Inner projections for two particles on a sphere, with softened dipolar repulsion

Two spin-½ fermions on the surface of a sphere in ℝ³ have H = −½(∇₁² + ∇₂²) + V, with V = 2/(1 + r³) along the chord r, for unit radius. E is the lowest level of symmetry ³Dᵉ, whose states are functions of r times x₁y₁ − x₂y₂.

Bounds are rounded outwards (lower ones down, upper ones up). Gaps come from the printed numbers.

Write the state as f(r) times the free state with orbital momenta 0 and 2. On f, H = 3 + K + V, and means ⟨…⟩ have the weight r³(4 − r²) on [0, 2]. Here Krᵏ = ¼k(k + 6) rᵏ − k(k + 2) rᵏ⁻², so Kr² = −8 + 4r² and Kr³ = −15r + (27/4)r³. Its levels are 0, 4, 10, … ⟨Krᵏ⟩ = 0 and ⟨r⟩ = 48/35 give ⟨r²⟩ = 2, ⟨r³⟩ = 64/21, ⟨r⁴⟩ = 24/5, ⟨r⁵⟩ = 256/33, ⟨r⁶⟩ = 64/5, ⟨r⁷⟩ = 3072/143, ⟨r⁸⟩ = 256/7 and ⟨r⁹⟩ = 4096/65.

Schwarz's inequality gives V ≥ |g⟩⟨g|/⟨g²/V⟩ for any g. Choosing g = (K − ε)f makes this weaker repulsion solvable: it lifts as many of K's levels above ε as the quadratic form G = ⟨fg⟩ + ⟨g²/V⟩ has negative directions. Try f = 1, with Kf = 0 and 1/V = (1 + r³)/2:
⟨(1 + r³)f²⟩ = ⟨1 + r³⟩ = 1 + 64/21 = 85/21.
So G = (85/42)ε² − ε, negative from 0 to 0.494. Hence E − 3 ≥ 0.494.

At ε = 0.611, one level must be lifted:
f = 1 + 0.22r² − 0.052r³
g = −2.371 + 0.78r + 0.74558r² − 0.319228r³
⟨fg⟩ ≈ −0.967988
⟨g²/V⟩ ≈ 0.967128.
G ≈ −0.000860 < 0, so E − 3 ≥ 0.611. Bazley's projection on 1, 2, 4, 8 and 16 of K's eigenfunctions gives 0.494, 0.598, 0.611721, 0.61175044 and 0.611751308.

Building f from the first n of 1, r², r³, …, with Rayleigh–Ritz in the same, encloses E − 3. Gaps are relative to V's shift of this level, about 0.612.
n | lower | upper | gap | time
2 | 0.598 | 0.613 | 2.5% | 10 ms
3 | 0.61154 | 0.61176 | 0.036% | 20 ms
4 | 0.61161 | 0.61176 | 0.025% | 20 ms
6 | 0.6117499 | 0.6117514 | 0.00025% | 30 ms
8 | 0.611751243 | 0.611751310 | 1.1×10⁻⁵% | 40 ms
So, with Bazley's lower bound, 3.611751308 ≤ E ≤ 3.611751310.